Branching on symmetry in a 2-RDM bound: 8 electrons in 6 orbitals of dihydroxycarbene

Dihydroxycarbene (CH₂O₂, SMILES O[C]O, with its heavy atoms numbered from the left). Bond lengths in Å: O1–C 1.29. We keep 8 electrons in 6 localized RHF/6-31G* orbitals, and freeze the other 16. Filled in the mean field: 1 = σ(O1–C), 2 = p(O1), 3 = p(O3), 4 = sp(C). Empty: 5 = p(C), 6 = σ*(O1–C).

H = Σ h_pq E_pq + ½ Σ (pq|rs)(E_pq E_rs − δ_qr E_ps), where E_pq = a_p†a_q + b_p†b_q, and a and b annihilate up and down electrons. Our bounds are for this finite model, defined by these rounded integrals, with h_pq = h_qp, (pq|rs) = (qp|rs) = (rs|pq) and all others zero. Repulsion integrals under 6 were replaced by their mean field. All energies are in millihartree.
h11 = −4804, h22 = −3738, h33 = −3088, h44 = −3268, h55 = −3244, h66 = −3304, h14 = −132, h16 = −110, h23 = −69, h25 = 35, h35 = −187, h46 = 123
(11|11) = 906, (11|22) = 671, (11|33) = 308, (11|44) = 430, (11|55) = 504, (11|66) = 733, (22|22) = 706, (22|33) = 257, (22|44) = 332, (22|55) = 414, (22|66) = 562, (33|33) = 706, (33|44) = 332, (33|55) = 414, (33|66) = 343, (44|44) = 651, (44|55) = 522, (44|66) = 491, (55|55) = 566, (55|66) = 534, (66|66) = 684
(12|12) = 77, (14|14) = 13, (15|15) = 18, (16|16) = 168, (24|24) = 7, (25|25) = 70, (26|26) = 27, (34|34) = 7, (35|35) = 70, (45|45) = 71, (46|46) = 40, (56|56) = 37
(11|16) = 102, (11|25) = −52, (11|35) = 59, (11|46) = −57, (22|16) = 135, (22|23) = −10, (22|25) = −115, (22|35) = 44, (22|46) = −45, (33|14) = −6, (33|16) = −45, (33|23) = −10, (33|25) = 44, (33|35) = −115, (33|46) = 20, (44|14) = 17, (44|16) = −81, (44|23) = 18, (44|25) = 64, (44|35) = 64, (44|46) = 18, (55|14) = 12, (55|16) = −62, (55|23) = 16, (55|25) = 50, (55|35) = 50, (55|46) = −6, (66|16) = 21, (66|23) = 9, (66|25) = −12, (66|35) = 60, (66|46) = −28
(12|26) = 25, (12|36) = −8, (12|45) = 21, (12|56) = −35, (13|56) = −6, (14|16) = −17, (14|25) = 10, (14|46) = −15, (15|24) = 7, (15|26) = −17, (15|45) = 16, (15|56) = −17, (16|23) = −15, (16|25) = −83, (16|35) = −11, (16|46) = −14, (23|25) = 12, (23|35) = 12, (24|26) = −6, (24|45) = 19, (24|56) = −8, (25|35) = 6, (25|46) = 9, (26|45) = −8, (34|45) = 19, (36|56) = 9, (45|56) = −24

We want a narrow window on the energy E of the lowest singlet. Does symmetry help more than further positivity conditions? The variational 2-RDM (two-electron reduced density matrix) lower bound, or bootstrap, is a semidefinite program. Its unknowns are the one- and two-body moments (expectation values), and it minimizes ⟨H⟩ under conditions that the true state meets. The moments that it finds, the minimizer, need not be those of any state. They can be taken real, and averaged over spin rotations and the changes of orbitals' signs that leave H unchanged. We start with the sum rules ⟨N⟩ = 8, ⟨E_pq N⟩ = 8⟨E_pq⟩ and ⟨S²⟩ = 0, and with ⟨O†O⟩ ≥ 0 for every O that removes two electrons (the P condition), adds two (Q) or moves one (G). Our plan from the start is to branch on a symmetry. In the first step we compare that with some cheap conditions, and then we set a target for the gap. At each later step we try further conditions, going on to larger ones, up to a limit, if none gains much. We shortlist them by their results, and from that list keep the cheapest that meets the target, or else the cheapest that gains at least half as much as the best.

For orbital 1, say, α1 = a1†a1, β1 = b1†b1, α1′ = 1 − α1, n1 = E11, m1 = 2 − n1, S1 is its spin, and z1, s1 and d1 project on zero, single and double occupation. A configuration lists the number of electrons in each orbital. The upper bound comes from a trial state, here the lowest singlet eigenvector, at −17752.509. Its main configurations, with their weights rounded down, are 222200 97.3%, 222020 0.97%, 112211 0.50%, 022202 0.32%, 202220 0.26%, 220220 0.22%. Numbers are computed in floating point unless they are called proved. Proved bounds are rounded outwards. Unproved energies and gains can be off by 1 in their last digit, as we round them so that they add up. Working uses the printed numbers, an expectation value given without working uses the unrounded moments, and a 0 may be a small number rounded.

Step 1. P, Q and G give −17753.709, which leaves a gap of 1.200. We show a few of the moments, rounded, in units of 10⁻⁵. We mostly pick ones that differ a lot from the trial state's, or that a test below depends on.
moment | meaning | trial state | minimizer
d6 | σ*(O1–C) doubly occupied | 422 | 526
m1m4 | holes in σ(O1–C) times holes in sp(C) | 45 | 290
m4n6 | holes in sp(C) times electrons in σ*(O1–C) | 355 | 716
n5n6 | electrons in p(C) times electrons in σ*(O1–C) | 680 | 1120
E61² | a pair from σ(O1–C) to σ*(O1–C) | −11377 | −12102
E64² | a pair from sp(C) to σ*(O1–C) | −4253 | −6227
E64m4 | an electron from sp(C) to σ*(O1–C), times holes in sp(C) | 44 | 130
Against the trial state, the minimizer changes the terms of H that move no electrons by +1.95. Among the others, it saves most on moving a pair from σ(O1–C) to σ*(O1–C) (−1.22), then a pair from sp(C) to σ*(O1–C) (−0.79), then a pair from p(O1) to p(C) (−0.46).
With K = n5 + n6 electrons excited, ⟨K(K − 1)⟩/⟨K⟩ would be 1 for double excitations alone. It is 0.99 in the trial state and 1.16 in the minimizer, whose excitations come in larger bunches.

To find the numbered tests, we scan thousands of simple inequalities at the minimizer, and pick a few that it breaks, favouring short ones with a large estimated gain.

Erdahl's T2 condition is ⟨O†O + OO†⟩ ≥ 0 for any sum O of products of a creator followed by two annihilators. The three-body terms cancel.
(1) This tests the amplitude for moving an electron from σ(O1–C) to sp(C) with the T2 operators u = b6†a1a6, v = b4†a4a6 and w = b6†a4a6, writing (u,v) for ⟨u†v + vu†⟩.
(u,u) = ⟨α1α6β6′ + α1′α6′β6⟩ = ⟨½ n6 − d6 + ⅔ S1·S6⟩ = ½(1574) − 526 + ⅔(−334) ≈ 38
(v,v) = ⟨α4β4′α6 + α4′β4α6′⟩ = ⟨½ m4 − z4 + ⅔ S4·S6⟩ = ½(2304) − 1065 + ⅔(−35) ≈ 64
(w,w) = ⟨α4α6β6′ + α4′α6′β6⟩ = ⟨½ n6 − d6 + ⅔ S4·S6⟩ = ½(1574) − 526 + ⅔(−35) ≈ 238
(u,v) = ⟨−a4†b6†b4a1⟩ = ⟨⅙ E61m4 − ⅓ E64E41⟩ = ⅙(−146) − ⅓(−36) ≈ −12.3
(u,w) = ⟨a4†a1α6 − a4†a1β6⟩ = ⟨−⅙ E41n6 − ⅓ E61E46⟩ = −⅙(489) − ⅓(−556) ≈ 104
(v,w) = ⟨b6†b4α4′ − b6†b4α6⟩ = ⟨−½ E64n6 + ½ E64m4⟩ = −½(−23) + ½(130) = 76.5
For O = 2u + v − w, (O,O) = 4(38) + 64 + 238 + 4(−12.3) − 4(104) − 2(76.5) ≈ −164, which is impossible. The trial state gives 134. Mixing in 164/298 ≈ 55% of the trial state would repair it, so alone it can close at most that much of the gap.

T1 is like T2, but for products of three annihilators. Braces limit O to some orbitals. Doublet or quartet limits O to that spin. We can ask that a few orbitals have a positive reduced density matrix, with only the electron numbers and spins that the other orbitals can complete. Its higher moments are new unknowns, shared with any other condition on those orbitals.
A condition's cost is its number of Lagrange multipliers: one for an equation or inequality, and r(r + 1)/2 for each spin block with r rows, which makes 2034 for P, Q and G. Its least eigenvalue is that of its matrix at the current minimizer, in the moments' units, with a row for each distinct product of operators. Its gain is the rise in the bound when we add it and solve again. A density matrix has a row for each allowed state. Higher moments are chosen to make the least eigenvalue as large as possible, even where kept conditions share them.
To search for good orbitals for a type of condition, we estimate the gains of many choices, solve with up to three of the most promising, and list the best. Other candidates may just take the orbitals of a numbered test. In all we solve with 12 conditions, and list 6.
condition | cost | least eigenvalue | gain
(1) alone | 1 | – | 0.023
T1 on {1,4,6} | 37 | −40 | 0.024
quartet T2 on {1,4,6} | 45 | −56 | 0.067
density matrix of {1,4,6} | 91 | −9.8 | 0.279
(1) for every choice of orbitals | 120 | – | 0.023
T1 on {1,4,5,6} | 220 | −76 | 0.118

Now consider symmetry. Every term of H changes the number of electrons in {1,4,6} by an even amount, so an eigenstate can be taken to have a definite parity there, which is that of the number of singly occupied orbitals.
{1,4,6} is even in the trial state, which requires four inequalities. The minimizer does worst on −s1 + s4 + s6 ≥ 0, with ⟨−s1 + s4 + s6⟩ = −557 + 174 + 522 = 139, which passes this test.

We can add the density matrix of such a set with both parities, or branch: solve once with only its even states and once with only its odd ones, and take the lower of the two bounds.
orbitals | both parities | even | odd | gain
{1,4,6} | −17753.430 | −17753.406 | −17464.326 | 0.303
As planned, we branch on {1,4,6}, which gains more than the best of the conditions above, though we put a low cap on their cost. The density matrix with both parities already gives 0.279 of that gain. Adding all of T1 instead would gain 0.476 at a cost of 2695. The odd branch is already above the trial state, so only the even one needs more work, and its gap is 0.897. We set a target of 0.1. From now on, a density matrix keeps only the states that can occur in that branch.

Step 2. The unit is now 10⁻⁴.
moment | meaning | trial state | minimizer
m2m4 | holes in p(O1) times holes in sp(C) | 10 | 31
m2n5 | holes in p(O1) times electrons in p(C) | 192 | 221
n5n6 | electrons in p(C) times electrons in σ*(O1–C) | 68 | 97
E52² | a pair from p(O1) to p(C) | −1029 | −1120
E61² | a pair from σ(O1–C) to σ*(O1–C) | −1138 | −1195

T2′ extends T2 by letting each of its two squares add its own single annihilators, on any of the same orbitals, to O. Three sets in braces give the orbitals for each of O's three factors.
We solve with 23 conditions, and list 12.
condition | cost | least eigenvalue | gain
T2 on {2,4}†{5}{2,4} | 46 | −0.48 | 0.001
density matrix of {2,4,5} | 80 | −0.47 | 0.082
T2′ on {2,3} | 81 | −0.33 | 0.002
quartet T1 | 210 | 0.38 | 0.000
T1 on {1,2,4,6} | 220 | −1.2 | 0.019
T1 on {1,4,5,6} | 220 | −0.30 | 0.001
density matrix of {1,2,5,6} | 364 | −0.59 | 0.502
T2′ on {2,4,5}†{2,4}{2,5} | 423 | −3.4 | 0.074
T1 on {1,6}{1,2,4,5}{2,4,5,6} | 573 | −3.2 | 0.087
T1 on {1,2,4,5,6} | 875 | −4.1 | 0.116
quartet T2 on {1,2,4,5,6} | 1275 | −8.4 | 0.595
T2 on {4,5,6}†{1,4,6}{2,5,6} | 1626 | −6.8 | 0.183
We keep the density matrix of {1,2,5,6}, and the gap falls to 0.395.

Step 3. The unit is now 10⁻⁵.
moment | meaning | trial state | minimizer
z3 | p(O3) empty | 229 | 237
m3n6 | holes in p(O3) times electrons in σ*(O1–C) | 11 | 61
n5n6 | electrons in p(C) times electrons in σ*(O1–C) | 680 | 786
S3·S6 | spin correlation of p(O3) and σ*(O1–C) | 0 | 10
E61² | a pair from σ(O1–C) to σ*(O1–C) | −11377 | −11589

(2) The spin of σ*(O1–C) can couple to p(O3) only while that holds one electron, and S3·S6 is −¾ in a singlet and ¼ in a triplet. So S3·S6 ≤ ¼ s3.
⟨¼ s3 − S3·S6⟩ = ¼(15) − 10 = −6.25, which is impossible. The trial state gives 2.6.

(3) The spin of p(O3) can't pair fully with p(O1) and p(C) at once. They have spin j ≤ 1, and its product with a spin ½ is at least −(j + 1)/2. So S3·(S2 + S5) ≥ −s3.
⟨s3 + S2·S3 + S3·S5⟩ = 15 + (−12) + (−11) = −8, which is impossible. The trial state gives 2.8. So alone it can close at most 8/10.8 ≈ 74% of the gap.

We solve with 13 conditions, and list 8.
condition | cost | least eigenvalue | gain
(3) alone | 1 | – | 0.008
(2) for every choice of orbitals | 30 | – | 0.009
quartet T1 | 210 | 4.1 | 0.000
T2 on {3}†{3,5,6}{1,2,3,4} | 342 | −17 | 0.023
density matrix of {2,4,5,6} | 364 | −2.4 | 0.117
T2′ on {2,3,5} | 606 | −7.1 | 0.018
T1 on {1,2,4,5,6} | 875 | −5.1 | 0.006
quartet T2 on {1,2,4,5,6} | 1275 | −35 | 0.132
The last addition has cut the gain of T1 on {1,2,4,5,6} from 0.116 to 0.006. We keep the density matrix of {2,4,5,6}, and the gap falls to 0.278.

Step 4. The unit is now 10⁻⁴.
moment | meaning | trial state | minimizer
m2 | holes in p(O1) | 137 | 141
n5 | electrons in p(C) | 378 | 384
n6 | electrons in σ*(O1–C) | 147 | 152
E61² | a pair from σ(O1–C) to σ*(O1–C) | −1138 | −1155
E61E52 | electrons from σ(O1–C) to σ*(O1–C) and from p(O1) to p(C) | 1360 | 1377
Against the trial state, the minimizer changes the terms of H that move no electrons by +0.872. Among the others, it saves most on moving a pair from σ(O1–C) to σ*(O1–C) (−0.290), then two electrons from σ(O1–C) and p(O1) to p(C) and σ*(O1–C) (−0.264), then a pair from p(O1) to p(C) (−0.095).

We solve with 11 conditions, and list 7.
condition | cost | least eigenvalue | gain
T2′ on {3,5} | 81 | −0.02 | 0.000
quartet T1 | 210 | 0.50 | 0.000
density matrix of {1,2,4,5} | 364 | −0.14 | 0.065
quartet T2 on {1,2,4,5,6} | 1275 | −2.1 | 0.051
T1 on {1,4,6}{1,2,5,6}{1,2,3,4,6} | 1730 | −0.82 | 0.014
all of T1 | 2695 | −1.7 | 0.027
quartet T2 | 4095 | −2.2 | 0.092
We keep the density matrix of {1,2,4,5}, and the gap falls to 0.213.

Step 5. The unit is now 10⁻⁵.
moment | meaning | trial state | minimizer
m2 | holes in p(O1) | 1374 | 1398
n5 | electrons in p(C) | 3781 | 3821
n6 | electrons in σ*(O1–C) | 1473 | 1506
E61² | a pair from σ(O1–C) to σ*(O1–C) | −11377 | −11498
E61E52 | electrons from σ(O1–C) to σ*(O1–C) and from p(O1) to p(C) | 13602 | 13741

We solve with 8 conditions, and list 7.
condition | cost | least eigenvalue | gain
density matrix of {1,2,3,5} | 159 | −0.55 | 0.059
quartet T1 | 210 | 3.3 | 0.000
density matrices of {1,2,3}, {1,3,4}, {2,3,5} and {3,4,5} | 289 | −0.97 | 0.013
all of T1 | 2695 | −11 | 0.014
quartet T2 on {1,2,4,5,6}†{1,3,4,5,6}{2,3,4,5,6} | 2850 | −11 | 0.048
quartet T2 | 4095 | −14 | 0.067
T2 on {1,2,4,5,6}†{1,2,3,4,5,6}{1,2,3,4,5,6} | 19140 | −13 | 0.097
We keep the density matrix of {1,2,3,5}, and the gap falls to 0.154.

Step 6.
moment | meaning | trial state | minimizer
n5 | electrons in p(C) | 3781 | 3822
n6 | electrons in σ*(O1–C) | 1473 | 1496
m3n6 | holes in p(O3) times electrons in σ*(O1–C) | 11 | 25
E61² | a pair from σ(O1–C) to σ*(O1–C) | −11377 | −11462
E61E52 | electrons from σ(O1–C) to σ*(O1–C) and from p(O1) to p(C) | 13602 | 13655

condition | cost | least eigenvalue | gain
quartet T1 | 210 | 2.7 | 0.000
all of T2 | 27531 | −15 | 0.147
We keep all of T2, and the gap falls to 0.007.

That meets the target. Without branching, the same additions and the density matrix of {1,4,6} with both parities would leave 0.008. For comparison, the even branch would leave 0.643 with all of T1 at a cost of 2695, or 0.022 with all of T2′ at a cost of 30201.

For the conditions that we kept, the Lagrange multipliers write H as a constant plus terms with nonnegative expectation values (a sum-of-squares certificate, too long to print). Rounding them and the trial state, checking in exact arithmetic and rounding the result outwards proves that the odd branch is at least −17464.326, and that −17752.517 ≤ E ≤ −17752.508.
Evaluating the certificate in the trial state shows where the remaining gap is, rounded so as to add up: 0.001 in the density matrix of {1,2,5,6}, 0.001 in the density matrix of {1,2,3,5} and 0.005 in all of T2. The other conditions have under 0.001 each.